Contact forces on a line: energy bounds for AAB, AAC and AABC with masses 1 : 4 : 4

Particles on a continuous line, at zero total momentum, have H = Σpᵢ²/2mᵢ − Σgᵢⱼ δ(xᵢ − xⱼ), with ħ = 1, masses m_A = 1, m_B = 4 and m_C = 4, and couplings g_AA = 3, g_AB = 1, g_AC = 3 and g_BC = 2. Like particles are bosons. Bound the bottom E of the spectrum of AAB, AAC and AABC, and test its stability.

Bounds given as decimals are rounded outwards (lower ones down, upper ones up), and decimal values of ε down. Percentages come from the printed numbers.

Pairs. If the kinetic energy is shared out as Σaᵢⱼpᵢⱼ², with pᵢⱼ conjugate to xᵢ − xⱼ, each attractive pair contributes at least −g²/4a. With μ the reduced mass, the naive a = 1/[2μ(N − 1)], for N particles, drops the pairs' overall motion, and Hall and Post's a = (mᵢ + mⱼ)/(2μΣm) does not. Their optimized version also mixes spectators' momenta into each pᵢⱼ (particles are numbered alphabetically). Percentages are gaps to the best upper bound, relative to its size.
For AAB, the attractive pairs AA and AB get a = (1/2, 5/16) and E ≥ −9/2 + 2 × (−4/5) = −61/10 (61%), or a = (1/3, 25/48) and E ≥ −27/4 + 2 × (−12/25) ≥ −7.710 (103%). With p₁₂ = (p₁ − p₂)/2 and p₁₃ = (p₁ − p₃)/2 + (1/18)p₂, the shares can be a = (0.8775, 0.3099), rounded down, and E ≥ −4.178 (10%).
For AAC, the attractive pairs AA and AC get a = (1/2, 5/16) and E ≥ −9/2 + 2 × (−36/5) = −189/10 (50%), or a = (1/3, 25/48) and E ≥ −27/4 + 2 × (−108/25) ≥ −15.39 (22%). With p₁₂ = (p₁ − p₂)/2 and p₁₃ = (p₁ − p₃)/2 − (3/14)p₂, the shares can be a = (0.5370, 0.4537), rounded down, and E ≥ −14.11 (12%).
For AABC, the attractive pairs AA, AB, AC and BC get a = (1/3, 5/24, 5/24, 1/12) and E ≥ −27/4 + 2 × (−6/5) + 2 × (−54/5) − 12 = −171/4 (99%), or a = (1/5, 5/16, 5/16, 1/5) and E ≥ −45/4 + 2 × (−4/5) + 2 × (−36/5) − 5 = −129/4 (50%). With p₁₂ = (p₁ − p₂)/2, p₁₃ = (p₁ − p₃)/2 − (9/76)p₂ − (7/38)p₄, p₁₄ = (p₁ − p₄)/2 − (15/64)p₂ − (5/16)p₃ and p₃₄ = (p₃ − p₄)/2 − (1/6)(p₁ + p₂), the shares can be a = (0.4703, 0.1392, 0.3923, 0.1946), rounded down, and E ≥ −24.99 (16%).

Orderings. Cut space into the orderings of the particles, and split each contact's g into shares y and y′ for the two orderings that meet there. In one ordering, give the particles numbers u that step up by y from left to right. Completing the squares |∂ᵢΨ + 2mᵢuᵢΨ|², with Σmu shifted to 0, absorbs those shares and leaves the energy ε = −2[Σmu² − (Σmu)²/Σm], so E ≥ min ε. One choice is y = g/2. Another is Barta's, 2mᵢuᵢ = −∂ᵢ ln ψ for ψ = exp(−Σκᵢⱼ|xᵢ − xⱼ|) with κ = μg, and then ε is ψ's local energy. Mirror images are counted together.
For AAB, κ = 3/2 (AA) and 4/5 (AB).
ordering | ε for y = g/2 | 2mu from ψ | its ε
AAB | −77/12 | −23/10, 7/10, 8/5 | −3.210
ABA | −1 | −23/10, 0, 23/10 | −5.290
Halving is limited by AAB, where u = (0, 3/2, 2) and E ≥ −2[73/4 − (19/2)²/6] = −77/12 (69%). Barta's choice is limited by ABA, and gives E ≥ −5.290 (40%).
For AAC, κ = 3/2 (AA) and 12/5 (AC).
ordering | ε for y = g/2 | 2mu from ψ | its ε
AAC | −63/4 | −39/10, −9/10, 24/5 | −10.89
ACA | −9 | −39/10, 0, 39/10 | −15.21
Halving is limited by AAC, where u = (0, 3/2, 3) and E ≥ −2[153/4 − (27/2)²/6] = −63/4 (25%). Barta's choice is limited by ACA, and gives E ≥ −15.21 (21%).
For AABC, κ = 3/2 (AA), 4/5 (AB), 12/5 (AC) and 4 (BC).
ordering | ε for y = g/2 | 2mu from ψ | its ε
AABC | −321/20 | −47/10, −17/10, −12/5, 44/5 | −22.89
AACB | −609/20 | −47/10, −17/10, 4/5, 28/5 | −16.49
ABAC | −101/5 | −47/10, −4, −1/10, 44/5 | −22.73
ABCA | −69/5 | −47/10, −4, 4, 47/10 | −26.09
ACAB | −141/5 | −47/10, −4, 31/10, 28/5 | −21.77
BAAC | −1041/20 | −28/5, −31/10, −1/10, 44/5 | −18.41
Halving is limited by BAAC, where u = (0, 1/2, 2, 7/2) and E ≥ −2[213/4 − (33/2)²/10] = −1041/20 (142%). Barta's choice is limited by ABCA, and gives E ≥ −26.09 (21%).

Best shares. Maximizing min ε, with y + y′ ≥ g at each contact, is a convex problem, whose solution is rounded here. The last column compares its multipliers with the orderings' probabilities in the best one-term trial state, each rounded so that they add up to 1. For AAB:
ordering | y | ε | probability
AAB | 1.5, 0.02 | −3.832 | 0.656 / 0.708
ABA | 0.98, 0.98 | −3.842 | 0.344 / 0.292
So E ≥ −3.842, and with six decimals in y, E ≥ −3.835 (1.1%, 0.05 s).
For AAC:
ordering | y | ε | probability
AAC | 1.5, 1.223 | −12.631 | 0.575 / 0.603
ACA | 1.777, 1.777 | −12.631 | 0.425 / 0.397
So E ≥ −12.631 (0.40%, <0.01 s).
For AABC:
ordering | y | ε | probability
AABC | 1.5, 0.668, 1.235 | −21.61 | 0.166 / 0.159
AACB | 1.5, 1.175, 0.765 | −21.63 | 0.201 / 0.226
ABAC | 1.635, 0.332, 1.312 | −21.63 | 0.126 / 0.121
ABCA | 1.507, 1, 1.688 | −21.63 | 0.260 / 0.232
ACAB | 1.82, 1.825, −0.507 | −21.62 | 0.166 / 0.172
BAAC | −0.635, 1.5, 1.18 | −21.62 | 0.081 / 0.090
So E ≥ −21.63 (0.56%, 0.03 s).

Upper bounds. The state exp(−Σ c × gap between neighbours) is continuous if each rate c depends only on the two groups that the gap separates, and an ordering then has weight Π1/c, as does its mirror image.
For AAB, ψ has c = 23/10 (A|AB) and 8/5 (B|AA), and the weighted mean of its unrounded ε gives E ≤ −3.746. Rates (2.3, 1.9) give −3.778, and a sum of six such terms gives −3.792 (0.2 s).
For AAC, ψ has c = 39/10 (A|AC) and 24/5 (C|AA), and the weighted mean of its unrounded ε gives E ≤ −351/28. Rates (3.8, 5) give −12.567, and a sum of six such terms gives −12.581 (0.2 s).
For AABC, ψ has c = 47/10 (A|ABC), 28/5 (B|AAC), 44/5 (C|AAB), 32/5 (AA|BC) and 87/10 (AB|AC), and the weighted mean of its unrounded ε gives E ≤ −21.36. Rates (4.6, 6.2, 8.8, 6.7, 8.8) give −21.47, and a sum of six such terms gives −21.51 (1.7 s).

Result. The same method bounds the fragments, whose energies are the break-up thresholds. For AAB, −3.835 ≤ E ≤ −3.792. The thresholds obey E(AA) ≥ −9/4 and E(AB) ≥ −2/5, so AAB is stable by at least 1.5. For AAC, −12.631 ≤ E ≤ −12.581. The thresholds obey E(AC) ≥ −18/5 and E(AA) ≥ −9/4, so AAC is stable by at least 8.9. For AABC, −21.63 ≤ E ≤ −21.51. The thresholds obey E(AAC) ≥ −12.64, E(ABC) ≥ −9.66, E(BC) + E(AA) ≥ −6.25 and E(AC) + E(AB) ≥ −4.00, and the rest are no lower than the last, so AABC is stable by at least 8.8.